²⁹Na in the d5/2–s1/2–d3/2 shell model with a Gaussian force, spin 5/2

²⁹Na is modelled as three protons and ten neutrons outside an inert ¹⁶O core, in the finite basis of the orbits 0d5/2, 1s1/2 and 0d3/2 at ε = 0, 0.9 and 5.1 MeV. They interact only through the force v exp(−r₁₂²/b²), for oscillator orbitals of length b, with v = −36, −24, 12 and 60 MeV in triplet-even, singlet-even, triplet-odd and singlet-odd states. Bound E, the lowest of the 400 levels with spin I = 5/2.

Bounds are rounded outwards (lower ones down, upper ones up). Gaps come from the printed numbers, and each set of other percentages is rounded to sum to 100%, counting any unlisted rest.

Diagonal elements of the interaction V, in MeV:
d5/2–d5/2, J = 0…5: −1.64, 0.65, −0.30, −0.67, −0.03, −2.82
d5/2–s1/2, J = 2, 3: 0.56, −2.78 (T = 0) and −0.89, 0.56 (T = 1)
d5/2–d3/2, J = 1…4: −3.46, −2.22, −0.22, −2.82 (T = 0) and 0.86, 0.18, 0.43, −1.42 (T = 1)
s1/2–s1/2, J = 0, 1: −1.95, −2.93
s1/2–d3/2, J = 1, 2: −2.78, −0.56 (T = 0) and 0.56, −0.41 (T = 1)
d3/2–d3/2, J = 0…3: −0.81, −0.10, −0.09, −2.02
Between J = 0 pairs in d5/2, s1/2, d3/2, V ≈ [−1.64, −0.64, −2.04; −0.64, −1.95, −0.52; −2.04, −0.52, −0.81].

Average over all determinants of protons (d5/2)³, neutrons (d5/2)⁶ (s1/2)² (d3/2)². Pair counts times means of the unrounded V, isospin 0 then 1, are 10.5·(−1.6080) + 25.5·(−0.2292) for d5/2–d5/2, 3·(−1.3899) + 15·(−0.0463) for d5/2–s1/2, 3·(−2.0186) + 15·(−0.2623) for d5/2–d3/2, 1·(−1.9530) for s1/2–s1/2, 4·(−0.0463) for s1/2–d3/2 and 1·(−0.2072) for d3/2–d3/2. With Σε = 12, this centroid, taken without regard to spin, is −27.93.

H is the sum over 78 pairs of V + (ε₁ + ε₂)/12, whose lowest eigenvalues, with their (J, T), are at least −5.252 (1, 0), −3.704 (3, 0), −3.450 (2, 0) and −3.427 (0, 1). So E ≥ 78·(−5.252) ≥ −409.66. By Sasaki's bound one pair state holds at most (13 − 1)/2 = 6 pairs, so filling the multiplets gives E ≥ 18·(−5.252) + 42·(−3.704) + 18·(−3.450) ≥ −312.21.

Minimizing ⟨H⟩ over two-body density matrices that obey necessary conditions gives a lower bound. Coupled to good angular momentum, the matrix has 63 entries, with ⟨I²⟩ = 35/4 (which fixes the spin only on average) and ⟨T²⟩ ≥ 63/4. D, Q and G require ⟨O†O⟩ ≥ 0 for O = aa, a†a† and a†a, and T1 and T2 require ⟨O†O + OO†⟩ ≥ 0 for a†a†a† and a†a†a, in blocks labelled by the rank and isospin of O. Where a row's optimum clearly violates a block not yet imposed, one is named. The last row gives up isospin averaging, to fix exactly Z = 3 valence protons.
conditions | blocks, largest size | E ≥ | gap | violated eigenvalue | time
D | 10, 5 | −221.16 | 3192% | G(1, 0): −12 | 20 ms
DQ | 20, 5 | −162.59 | 2194% | G(1, 0): −3.1 | 40 ms
DG | 22, 8 | −55.41 | 368% | Q(3, 0): −0.24 | 50 ms
DQG | 32, 8 | −51.84 | 307% | T2(1/2, 1/2): −0.27 | 60 ms
+T1 | 45, 22 | −47.01 | 225% | T2(5/2, 1/2): −0.13 | 0.1 s
+T2 | 60, 66 | −41.35 | 129% | – | 0.8 s
+sharp Z | 64, 130 | −34.91 | 19% | – | 17 s
From above, diagonalization (1,395 states, 0.2 s) gives −33.80. So −34.91 ≤ E ≤ −33.80 MeV, with the lower bound from the +sharp Z row, whose own certificate isn't printed. Gaps to that upper bound are shares of 5.87 MeV, the trial state's gain below the centroid.

In the trial state, the DQG certificate's squares make up its gap of 18.04 MeV (G 88%, Q 10%, D 2%). Of its 12 G blocks, these matter most. Listed, from unrounded values, are the lowest eigenvalue at the DQ optimum, the MeV lost if the block is dropped, its squares' value in the trial state, and the main transitions in its leading square.
block | eigenvalue | loss | value | transitions
(1, 0) | −3.10 | 9.4 | 0.41 | 68% d3/2→d5/2, 10% s1/2→s1/2, 9% d3/2→d3/2
(3, 0) | −1.31 | 5.6 | 1.18 | 33% d3/2→d5/2, 23% d5/2→s1/2, 22% d5/2→d5/2
(2, 0) | −2.57 | 3.4 | 0.77 | 56% d3/2→d5/2, 22% d3/2→s1/2, 9% d5/2→s1/2
(1, 1) | −1.17 | 3.3 | 9.38 | 38% d3/2→d5/2, 20% d5/2→d5/2, 19% d5/2→d3/2
(2, 1) | −0.55 | 2.0 | 4.07 | 22% s1/2→d5/2, 19% d3/2→s1/2, 17% d5/2→d5/2
(4, 0) | −0.51 | 0.038 | 0.12 | 80% d5/2→d5/2, 19% d3/2→d5/2

The orbits' occupations (uncertified), and the number of pairs in the fullest J = 0 isotriplet:
optimum | d5/2 | s1/2 | d3/2 | pairs
DQ | 7.00 | 2.00 | 4.00 | 18.61
DQG | 7.09 | 2.42 | 3.49 | 1.62
+T1 | 7.52 | 2.42 | 3.06 | 2.04
+T2 | 7.92 | 2.67 | 2.41 | 2.02
diagonalization | 7.85 | 2.92 | 2.23 | 2.08

With ⟨H⟩ ≤ −33.8 added, the last rung proves that the lowest state has, on average, 6.77 to 8.85 nucleons in d5/2, 1.77 to 3.83 in s1/2 and 2.01 to 2.96 in d3/2. So d5/2 holds at least 0.15 fewer than the 9 of simple filling.